Order of two Bloch levels at Γ in a body-centred tetragonal lattice with space group I4₁md

A particle in the infinite continuum has H = −∇² + V, with

V = −1.5 C₁ + 1.5 C₂
C₁ = cos x sin z + cos y cos z
C₂ = cos 2x cos y sin z − cos x cos 2y cos z

The coordinates are the phases bᵢ·r of the conventional cell's reciprocal basis, so ∇² = ∂x² + ∂y² + 1.5∂z², with energies in units of ħ²b₁²/2m. Reciprocal vectors G = (h, j, l) have integer entries with h + j + l even, and |G|² = h² + j² + 1.5l².

At Bloch vector k = (0, 0, 0), sector A is odd under (x, y, z) → (−x, y, z) and (−y, −x + π, z + π/2). Sector B is even under (−y, −x + π, z + π/2), and odd under (y, x + π, z + π/2). Bound their lowest levels, E_A and E_B, and Δ = E_B − E_A.

Bounds and percentage ranges are rounded outwards (lower limits down, upper ones up). Percentages and bounds on Δ come from the printed numbers.

Term by term V ≥ −(1.5×2 + 1.5×2) = −6, and subdividing the cell proves V ≥ v = −3.01.

Sector A has symmetrized waves of kinetic energy 2, 6.5, 6.5, …, of which ten are needed.

function | kinetic energy t | mean square
f₁ = sin x sin y | 2 | 1/4
f₂ = sin 2x sin y cos z − sin x sin 2y sin z | 6.5 | 1/4
f₃ = sin 2x sin y sin z + sin x sin 2y cos z | 6.5 | 1/4
f₄ = sin 3x sin y + sin x sin 3y | 10 | 1/2
f₅ = sin 2x sin 2y sin 2z | 14 | 1/8
f₆ = sin 3x sin 2y sin z − sin 2x sin 3y cos z | 14.5 | 1/4
f₇ = sin 3x sin y cos 2z − sin x sin 3y cos 2z | 16 | 1/4
f₈ = sin 3x sin y sin 2z − sin x sin 3y sin 2z | 16 | 1/4
f₉ = sin 4x sin 2y − sin 2x sin 4y | 20 | 1/2
f₁₀ = sin 4x sin 2y cos 2z + sin 2x sin 4y cos 2z | 26 | 1/4

C₁f₁ = (1/2) f₃
C₂f₁ = (1/4) f₂ + (1/4) f₆
Vf₁ = 0.375 f₂ − 0.75 f₃ + 0.375 f₆
C₁f₃ = (1/2) f₁ + (1/4) f₄ + (1/2) f₅ − (1/4) f₇
C₂f₃ = (1/4) f₈ + (1/8) f₉ − (1/8) f₁₀
Vf₃ = −0.75 f₁ − 0.375 f₄ − 0.75 f₅ + 0.375 f₇ + 0.375 f₈ + 0.1875 f₉ − 0.1875 f₁₀

So f₁ has energy θ = 2, and squared couplings (after normalization) w₂ = 0.375² = 0.140625, w₃ = 0.75² = 0.5625 and w₆ = 0.375² = 0.140625. Orthogonal to f₁ and f₃, H ≥ t + v ≥ 6.5 − 3.01 = 3.49. So E = 1.78 is a lower bound if the Schur complement of H − E on f₁ and f₃ is nonnegative. Each other function lowers that by at most the product of its couplings over t + v − E, which leaves 1/4 × [[a, b], [b, c]], with
a = 0.22 − 0.140625/1.71 − 0.140625/9.71 ≥ 0.1232
c = 4.72 − 0.28125/5.21 − 0.28125/9.21 − 0.28125/11.21 − 0.0703125/15.21 − (9/256)/21.21 ≥ 4.6041
b = −0.75
As a > 0 and ac ≥ b², E_A ≥ 1.78. From above, f₁ + u f₃ has energy (2 − 1.5 u + 6.5 u²)/(1 + u²), and u = 0.16 gives E_A ≤ 1.879.

Sector B starts at t = 2, 2.5, 2.5, …, of which 14 are needed.

function | t | mean square
g₁ = sin(x + y) | 2 | 1/2
g₂ = sin x sin z − sin y cos z | 2.5 | 1/2
g₃ = sin x cos z + sin y sin z | 2.5 | 1/2
g₄ = sin(2x + y) sin z + sin(x + 2y) cos z | 6.5 | 1/2
g₅ = sin(2x − y) cos z + sin(x − 2y) sin z | 6.5 | 1/2
g₆ = sin(2x − 2y) | 8 | 1/2
g₇ = sin(x − y) sin 2z | 8 | 1/4
g₈ = sin(x − y) cos 2z | 8 | 1/4
g₉ = sin 2x sin 2z + sin 2y sin 2z | 10 | 1/2
g₁₀ = sin 3x sin z − sin 3y cos z | 10.5 | 1/2
g₁₁ = sin(2x + 2y) cos 2z | 14 | 1/4
g₁₂ = sin(3x + 2y) sin z − sin(2x + 3y) cos z | 14.5 | 1/2
g₁₃ = sin(3x + y) sin 2z − sin(x + 3y) sin 2z | 16 | 1/2
g₁₄ = sin(3x − y) sin 2z + sin(x − 3y) sin 2z | 16 | 1/2

C₁g₁ = (1/2) g₃ + (1/2) g₄
C₂g₁ = −(1/4) g₂ − (1/4) g₅ + (1/4) g₁₀ + (1/4) g₁₂
Vg₁ = −0.375 g₂ − 0.75 g₃ − 0.75 g₄ − 0.375 g₅ + 0.375 g₁₀ + 0.375 g₁₂
C₁g₃ = (1/2) g₁ + (1/2) g₈ + (1/4) g₉
C₂g₃ = −(1/4) g₆ − (1/4) g₇ − (1/4) g₁₁ + (1/8) g₁₃ + (1/8) g₁₄
Vg₃ = −0.75 g₁ − 0.375 g₆ − 0.375 g₇ − 0.75 g₈ − 0.375 g₉ − 0.375 g₁₁ + 0.1875 g₁₃ + 0.1875 g₁₄

Here θ = 2, and w₂ = 0.375² = 0.140625, w₃ = 0.75² = 0.5625, w₄ = 0.75² = 0.5625, w₅ = 0.375² = 0.140625, w₁₀ = 0.375² = 0.140625 and w₁₂ = 0.375² = 0.140625. Keeping g₁ and g₃, with E = −0.58 below 2.5 − 3.01:
a = 2.58 − 0.140625/0.07 − 0.703125/4.07 − 0.140625/8.07 − 0.140625/12.07 ≥ 0.369
c = 3.08 − 0.4921875/5.57 − 0.140625/7.57 − 0.0703125/11.57 − 0.0703125/13.57 ≥ 2.961
b = −0.75
As a > 0 and ac ≥ b², E_B ≥ −0.58. From above, g₁ + u g₃ has energy (2 − 1.5 u + 2.5 u²)/(1 + u²), and u = 0.72 gives E_B ≤ 1.46.

So far −2.459 ≤ Δ ≤ −0.32, which already puts B lower. Now let P project on a sector's n functions of least kinetic energy, listed above or not. Ritz's upper bound ignores the rest. Schur's lower bound keeps the couplings to them, but lowers V to −3.01 among them. Aronszajn's lowers W = V + 3.01 ≥ 0 to WP(PWP)⁻¹PW, and also bounds the second level, which Temple's inequality needs.

sector | n | Ritz (upper) | Schur | Aronszajn | Temple | (upper − best lower)/splitting | time
A | 1 | 2.00 | 1.61 | 1.64 | 1.43 | 58% | 4 ms
A | 3 | 1.849 | 1.831 | 1.831 | 1.811 | 2.9% | 3 ms
A | 8 | 1.8364 | 1.8350 | 1.8350 | 1.8326 | 0.22% | 3 ms
A | 21 | 1.835286 | 1.835275 | 1.835275 | 1.835221 | 0.0018% | 6 ms
B | 1 | 2.00 | −0.79 | −0.56 | no bound | 410% | 4 ms
B | 3 | 1.38 | 0.77 | 0.87 | no bound | 82% | 4 ms
B | 8 | 1.271 | 1.172 | 1.183 | 0.716 | 14% | 4 ms
B | 19 | 1.220 | 1.207 | 1.208 | 1.094 | 1.9% | 5 ms
B | 43 | 1.21039 | 1.21023 | 1.21023 | 1.20712 | 0.026% | 9 ms
B | 103 | 1.21024817 | 1.21024725 | 1.21024726 | 1.21021556 | 0.00015% | 26 ms

Hence −0.62503874 ≤ Δ ≤ −0.62502683, and B is lower. Among all the levels at this k (uncertified), E_A is band 5 and E_B is shared by bands 3 and 4.

First-order perturbation theory gives Δ = 0, missing the splitting. Second order gives 2 − 0.703125/4.5 − 0.140625/12.5 ≈ 1.8325 for A, which is provably too low, by 0.44% to 0.45% of |Δ|. For B it gives 2 − 0.703125/0.5 − 0.703125/4.5 − 0.140625/8.5 − 0.140625/12.5 ≈ 0.4097, which is provably too low, by about 128% of |Δ|.

Against E_B ≈ 1.2102, at n = 8 the Ritz value, 1.2701, is 0.0599 too high and the Schur bound, 1.1725, is 0.0377 too low. The omitted part of the state has mean kinetic energy 9.3 and mean potential −0.2 (uncertified), where the bound assumes −3.01. Giving every omitted function the least of their kinetic energies, 8, makes the Schur bound 1.1343, which multiplies its error by 2.0. Using the floor −6 instead makes the Schur bound 0.9420, which multiplies its error by 7.1.